Moment hierarchy for the spin-1 Heisenberg model on a modulated pyrochlore lattice, J = (0.5, 1, 0.6)

Spins 1 sit on an infinite pyrochlore lattice with a periodic pattern of couplings. Its 3D cell has four sites (A1, A2, B1, B2), and A2(−1,1,0) is A2 shifted by (−1,1,0) cells. Each cell's twelve bonds form three symmetry classes:
class 1, J₁ = 0.5: A1–A2, A1–A2(−1,1,0) (making chains)
class 2, J₂ = 1: A1–B1, A1–B1(−1,0,0), A1–B2, A1–B2(−1,0,−1), A2–B1, A2–B1(0,−1,0), A2–B2, A2–B2(0,−1,−1) (making a connected net)
class 3, J₃ = 0.6: B1–B2, B1–B2(0,0,−1) (making chains)
H = Σ J Sᵢ·Sⱼ counts each bond once, with ħ = 1. Bound the ground-state energy per site, e.

Bounds and proved ranges are rounded outwards (lower ends down, upper ends up), and a tiny safety margin can shift even round values. Gaps and percentages come from the printed numbers.

Let c₁, c₂, c₃ be the means of ⟨S·S⟩ over each class. Then e = 0.25 c₁ + 2c₂ + 0.3 c₃. Adding angular momenta shows −c₁ ≥ −1 on a bond, 4c₂ ≥ −5 on a four-arm star (A1, B1, B2, B1(−1,0,0), B2(−1,0,−1)) and c₁ + 4c₂ + c₃ ≥ −4 on a tetrahedron (A1, A2, B1, B2). Multiplying by 0.05, 0.2 and 0.3 and summing gives e ≥ −2.2500.

Any state bounds e from above. These repeat a unit along the given cell vectors, perhaps with commuting or disjoint gates on top, so that interval arithmetic can evaluate them on the infinite lattice.
optimized unit | repeated by | e ≤
four unentangled spins | (1,0,0) (0,1,0) (0,0,1) | −1.45 + 10⁻⁶
four spins with 12 commuting gates exp(−iθSᶻSᶻ), one a bond, in local axes | (1,0,0) (0,1,0) (0,0,1) | −1.7574
two 10-site clusters | (1,0,0) (1,−2,1) (0,1,2) | −1.6630
two 10-site clusters joined by five 3-site gates | (1,0,0) (1,−2,1) (0,1,2) | −1.7642

The matrix ⟨P†Q⟩ over any list of operators is positive semidefinite in every state. A ground state averaged over symmetries keeps its energy, so entries can be equated under translations and 8 point operations, and many vanish or coincide by spin symmetries and time reversal. Optimizing over the remaining entries, or moments, is a semidefinite program, whose dual certificate is verified in interval arithmetic. Lists are centred on A1 and B1, with 1 included, and reach is the sum of an operator's sites' distances from the centre, in bonds. For example, with A1, A2, B1 as sites 0 to 2, the matrix's real part, summed over components, includes
P \ Q | S₀ | S₁ | S₂ | iS₀×S₁ | iS₀×S₂
S₀ | 2 | c₁ | c₂ | −c₁ | −c₂
S₁ | c₁ | 2 | c₂ | c₁ | 0
S₂ | c₂ | c₂ | 2 | 0 | c₂
iS₀×S₁ | −c₁ | c₁ | 0 | 4 − c₁ − ⟨(S₀·S₁)²⟩ | 2c₂ − Re⟨(S₀·S₁)(S₀·S₂)⟩
iS₀×S₂ | −c₂ | 0 | c₂ | 2c₂ − Re⟨(S₀·S₁)(S₀·S₂)⟩ | 4 − c₂ − ⟨(S₀·S₂)²⟩

rung | operators added (how many at each centre) | moments | e ≥ | relative gap to −1.7642 | uncertified c₁, c₂, c₃ | seconds
1 | Sᵢ to reach 1 (7+7) | 11 | −2.9001 | 64% | 2.00, −2.00, 2.00 | <0.1
2 | Sᵢ to reach 2 (25+25) | 60 | −2.9001 | 64% | 2.00, −2.00, 2.00 | <0.1
3 | Sᵢ·Sⱼ on bonds to reach 3 (30+30) | 190 | −2.9001 | 64% | 2.00, −2.00, 2.00 | <0.1
4 | Sᵢ×Sⱼ on bonds to reach 3 (30+30) | 412 | −1.9221 | 9.0% | 0.84, −1.19, 0.82 | 0.1
5 | rank-2 SᵢSⱼ on bonds to reach 3 (30+30) | 412 | −1.9221 | 9.0% | 0.84, −1.19, 0.82 | 0.1
6 | products of spins two steps apart to reach 2 (81+81) | 1058 | −1.8947 | 7.4% | 0.82, −1.17, 0.79 | 0.6
7 | three-spin products to reach 2 (60+60) | 1211 | −1.8824 | 6.7% | 0.83, −1.17, 0.82 | 1
8 | Sᵢ to reach 4 (151+151); Sᵢ·Sⱼ on bonds to reach 4 (48+48); Sᵢ×Sⱼ on bonds to reach 4 (48+48); rank-2 SᵢSⱼ on bonds to reach 4 (48+48) | 4216 | −1.8666 | 5.8% | 0.81, −1.15, 0.79 | 14
Rank 2 is the symmetric traceless part of the tensor product, and pairs two steps apart get all three products. Three-spin products live on connected triples, as Sᵢ(Sⱼ·Sₖ) and Sᵢ·(Sⱼ×Sₖ). The levels of a bond require −c₁ ≥ −1, but rungs 1, 2 and 3 have −2.00, −2.00 and −2.00. Rung 4 has −0.84.

Starting from rung 7's −1.8824, each group of operators is either dropped or extended by one shell, and the extensions' gains were used to choose rung 8:
operators | e ≥ if dropped | next reach (how many) | moments | e ≥ if extended
Sᵢ | −1.9256 | 3 (73+73) | 1924 | −1.8723
Sᵢ·Sⱼ on bonds | −1.8912 | 4 (48+48) | 1450 | −1.8820
Sᵢ×Sⱼ on bonds | −1.9397 | 4 (48+48) | 1683 | −1.8814
rank-2 SᵢSⱼ on bonds | −1.8825 | 4 (48+48) | 1922 | −1.8824
products of spins two steps apart | −1.8982 | 3 (189+189) | 2932 | −1.8792
three-spin products | −1.8947 | 3 (140+140) | 2468 | −1.8741
Dropping Sᵢ×Sⱼ on bonds costs most, 0.0573 or 48% of that rung's gap. Of the extensions that were run, that of Sᵢ gains most, 0.0101 or 8.5% of that rung's gap.

Rung 8 raises the −2.2500 worked out above to −1.8666, with a separate certificate that isn't printed. So −1.8666 ≤ e ≤ −1.7642, which is 0.3142 to 0.4166 below the unentangled state's −1.45. Minimizing and maximizing a mean under rung 7 and e ≤ −1.7642 bounds it too.
symmetry-averaged mean | rung 8, uncertified | best trial state | proved range
c₁ | 0.810 | 0.861 | 0.242 to 0.994
c₂ | −1.154 | −1.117 | −1.184 to −0.975
c₃ | 0.794 | 0.850 | 0.151 to 0.993
S·S on A1–A2(−1,0,0) (2 steps) | 0.756 | not run | 0.142 to 0.992
S·S on A1–B1(0,−1,0) (2 steps) | −0.675 | not run | −1.065 to 0.171
S·S on A1–A1(0,1,0) (3 steps) | 0.688 | not run | ≥ −0.519 (valid, but the solve stopped short)
S·S on A1–A1(0,0,1) (3 steps) | 0.644 | not run | not run
S·S on A1–A1(1,1,1) (4 steps) | 0.722 | not run | not run

At other values of J₁, rung 7 and a state with commuting gates, its repeating unit and angles chosen afresh for each row, give these bounds, beside the rung's uncertified means:
J₁ | e ≥ | e ≤ | relative gap | c₁ | c₂ | c₃ | S·S on A1–A2(−1,0,0)
−0.1 | −2.1451 | −2.0327 | 5.5% | 0.90 | −1.18 | 0.85 | 0.84
0.1 | −2.0554 | −1.9405 | 5.9% | 0.89 | −1.18 | 0.84 | 0.83
0.3 | −1.9675 | −1.8487 | 6.4% | 0.87 | −1.17 | 0.83 | 0.81
0.7 | −1.8019 | −1.6666 | 8.1% | 0.77 | −1.15 | 0.79 | 0.76
0.9 | −1.7323 | −1.5763 | 9.9% | 0.58 | −1.11 | 0.75 | 0.68
1.3 | −1.6820 | −1.4283 | 18% | −0.05 | −0.92 | 0.61 | 0.40